Bounds on the magnetization curve of the spin-1/2 Heisenberg antiferromagnet on a bond-depleted square lattice, J = (1, 1, 1, 1)

Spins 1/2 sit on an infinite square lattice with 1/5 of its bonds removed. Its 2D cell has five sites (A, B1, B2, C1, C2), and B1(−1,0) is B1 shifted by (−1,0) cells. Each cell's eight bonds form four symmetry classes:
class 1, J₁ = 1: A–B1, A–B2 (making three-site paths)
class 2, J₂ = 1: A–B1(−1,0), A–B2(−1,0) (making three-site paths)
class 3, J₃ = 1: B1–C1, B2–C2(0,−1) (making dimers)
class 4, J₄ = 1: C1–C2, C1–C2(−1,0) (making chains)
H = Σ J Sᵢ·Sⱼ − h Σ Sᶻᵢ counts each bond once, with ħ = 1. Bound the ground-state energy per site e at every h ≥ 0, and the field h* at which all spins become polarized.

Decimal bounds and ranges are rounded outwards (lower ends down, upper ends up). Gaps come from the rounded bounds.

Let c₁, c₂, c₃, c₄ be the mean of ⟨S·S⟩ over each class, and m that of ⟨Sᶻ⟩, which by site letter is m = (1/5)m(A) + (2/5)m(B) + (2/5)m(C). Then e = (2/5)c₁ + (2/5)c₂ + (2/5)c₃ + (2/5)c₄ − hm. A piece with total spin T has Tᶻ ≤ T, so any rising line under its levels, plotted against T, is an operator inequality in Tᶻ. Averaged over the piece's symmetry copies, it holds for these means in any state. S₁, S₂, … are a piece's spins as listed, and a sum of spins shares its letter with its quantum number.

The bond A–B1 has levels −3/4, 1/4 at T = 0, 1, so c₁ ≥ max[−3/4, m(A) + m(B) − 3/4].
The bond A–B1(−1,0) likewise gives c₂ ≥ max[−3/4, m(A) + m(B) − 3/4].
The bond B1–C1 likewise gives c₃ ≥ max[−3/4, m(B) + m(C) − 3/4].
The bond C1–C2 likewise gives c₄ ≥ max[−3/4, 2m(C) − 3/4].
(a) On the four-arm star {A, B1, B2, B1(−1,0), B2(−1,0)}, K = S₂+S₃+S₄+S₅ and T = S₁+K give S₁·K = (1/2)T(T+1) − (1/2)K(K+1) − 3/8. Its lowest level for each T is −1, −3/2, 1 at T = 1/2, 3/2, 5/2, and Tᶻ averages to m(A) + 4m(B). So
  2c₁ + 2c₂ ≥ max[−3/2, (5/2)m(A) + 10m(B) − 21/4].
(b) On the three-arm star {C1, B1, C2, C2(−1,0)}, K = S₂+S₃+S₄ and T = S₁+K give S₁·K = (1/2)T(T+1) − (1/2)K(K+1) − 3/8. Its lowest level for each T is −3/4, −5/4, 3/4 at T = 0, 1, 2, and Tᶻ averages to m(B) + 3m(C). So
  c₃ + 2c₄ ≥ max[−5/4, 2m(B) + 6m(C) − 13/4].
(c) On the square {A, A(1,0), B1, B2} (opposite corners first), K = S₁+S₂, L = S₃+S₄ and T = K+L give K·L = (1/2)T(T+1) − (1/2)L(L+1) − (1/2)K(K+1). Its lowest level for each T is −2, −1, 1 at T = 0, 1, 2, and Tᶻ averages to 2m(A) + 2m(B). So
  2c₁ + 2c₂ ≥ max[−2, 2m(A) + 2m(B) − 2, 4m(A) + 4m(B) − 3].

Minimizing e under these, with c₁ ≤ 1/4, c₂ ≤ 1/4, c₃ ≤ 1/4, c₄ ≤ 1/4, |m(A)| ≤ 1/2, |m(B)| ≤ 1/2 and |m(C)| ≤ 1/2, gives a broken line:
h | optimal c₁, c₂, c₃, c₄ | optimal m(A), m(B), m(C) | e ≥
0 to 4/3 | −1/4, −1/2, −3/4, −1/4 | 1/2, −1/4, 1/4 | −7/10 − (1/10)h
4/3 to 73/36 | −1/4, −1/2, −13/60, −31/60 | −1/6, 5/12, 7/60 | −89/150 − (9/50)h
73/36 to 3 | −1/4, −1/4, −23/100, −51/100 | 1/10, 2/5, 3/25 | −62/125 − (57/250)h
3 to 11/3 | −1/4, −1/4, 3/20, 1/4 | 1/10, 2/5, 1/2 | −1/25 − (19/50)h
above 11/3 | 1/4, 1/4, 1/4, 1/4 | 1/2, 1/2, 1/2 | 2/5 − (1/2)h
As e is concave in h, and its slope is at least −1/2, only the corners need proof, each by a positive combination of the inequalities:
  h = 0: e = (1/5)c₃ + (2/5)(c₁ + c₂) + (1/5)(c₃ + 2c₄) ≥ −3/20 − 3/10 − 1/4 = −7/10
  h = 4/3: e = (4/15)(c₃ − m(B) − m(C)) + (2/15)(c₄ − 2m(C)) + (2/15)(c₁ + c₂) + (2/15)(c₃ + 2c₄) + (4/15)(c₁ + c₂ − m(A) − m(B)) ≥ −1/5 − 1/10 − 1/10 − 1/6 − 4/15 = −5/6
  h = 73/36: e = (29/90)(c₃ − m(B) − m(C)) + (11/45)(c₄ − 2m(C)) + (1/180)(4c₁ + 4c₂ − 5m(A) − 20m(B)) + (7/90)(c₃ + 2c₄) + (17/45)(c₁ + c₂ − m(A) − m(B)) ≥ −29/120 − 11/60 − 7/120 − 7/72 − 17/45 = −23/24
  h = 3: e = (14/75)(c₁ − m(A) − m(B)) + (14/75)(c₂ − m(A) − m(B)) + (2/5)(c₃ − m(B) − m(C)) + (2/5)(c₄ − 2m(C)) + (1/75)(4c₁ + 4c₂ − 5m(A) − 20m(B)) + (4/25)(c₁ + c₂ − m(A) − m(B)) ≥ −7/50 − 7/50 − 3/10 − 3/10 − 7/50 − 4/25 = −59/50
  h = 11/3: e = (4/15)(−m(C)) + (14/45)(c₁ − m(A) − m(B)) + (14/45)(c₂ − m(A) − m(B)) + (2/5)(c₃ − m(B) − m(C)) + (2/5)(c₄ − 2m(C)) + (1/45)(4c₁ + 4c₂ − 5m(A) − 20m(B)) ≥ −2/15 − 7/30 − 7/30 − 3/10 − 3/10 − 7/30 = −43/30

Trial states give upper bounds. In the cone state the spins have azimuth 0° at A, 180° at B1, 180° at B2, 0° at C1, 180° at C2, advancing by 0° and 180° per cell along the axes, and one polar angle θ. So e ≤ −(2/5) sin²θ + (2/5) cos²θ − (1/2)h cos θ, which is least at cos θ = (5/16)h, up to 1.
State 1 has all spins up: c₁ = 1/4, c₂ = 1/4, c₃ = 1/4, c₄ = 1/4 and m = 1/2, so e ≤ 2/5 − (1/2)h.

The pieces are added one at a time below. Gaps are relative to 0.400, the size of the trial energy at h = 0. The last column is what the inequalities allow once e is at most the trial energy, before that is rounded.
h | e ≥ from bonds | with (a) | with (b) | with (c) | e ≤ | gap | m over its saturated value
0 | −1.200 | −0.900 | −0.700 | −0.700 | −0.400 (cone) | 75% | ≤ 0.52
1 | −1.200 | −0.975 | −0.820 | −0.800 | −0.478 (cone) | 81% | ≤ 0.71
2 | −1.200 | −1.050 | −1.000 | −0.954 | −0.712 (cone) | 61% | 0.01 to 0.87
3 | −1.300 | −1.200 | −1.200 | −1.180 | −1.103 (cone) | 19% | 0.32 to 1.00

Above h = 11/3 the lower bound equals the polarized state's energy, so h* ≤ 11/3. The cone is lower than that state up to h = 16/5. Small tilts εu, with u = 3, −2, −2, 1, −1 on A, B1, B2, C1, C2 and reversed with each step along the second axis, do better. As Σ(uᵢ − uⱼ)² is 50, 50, 18 and 8 by class, they change a cell's energy by ε²/2 times hΣSᵢuᵢ² − ΣJSᵢSⱼ(uᵢ − uⱼ)² = (19/2)h − 63/2, which is negative for h < 63/19. So 3.315 ≤ h* ≤ 3.667.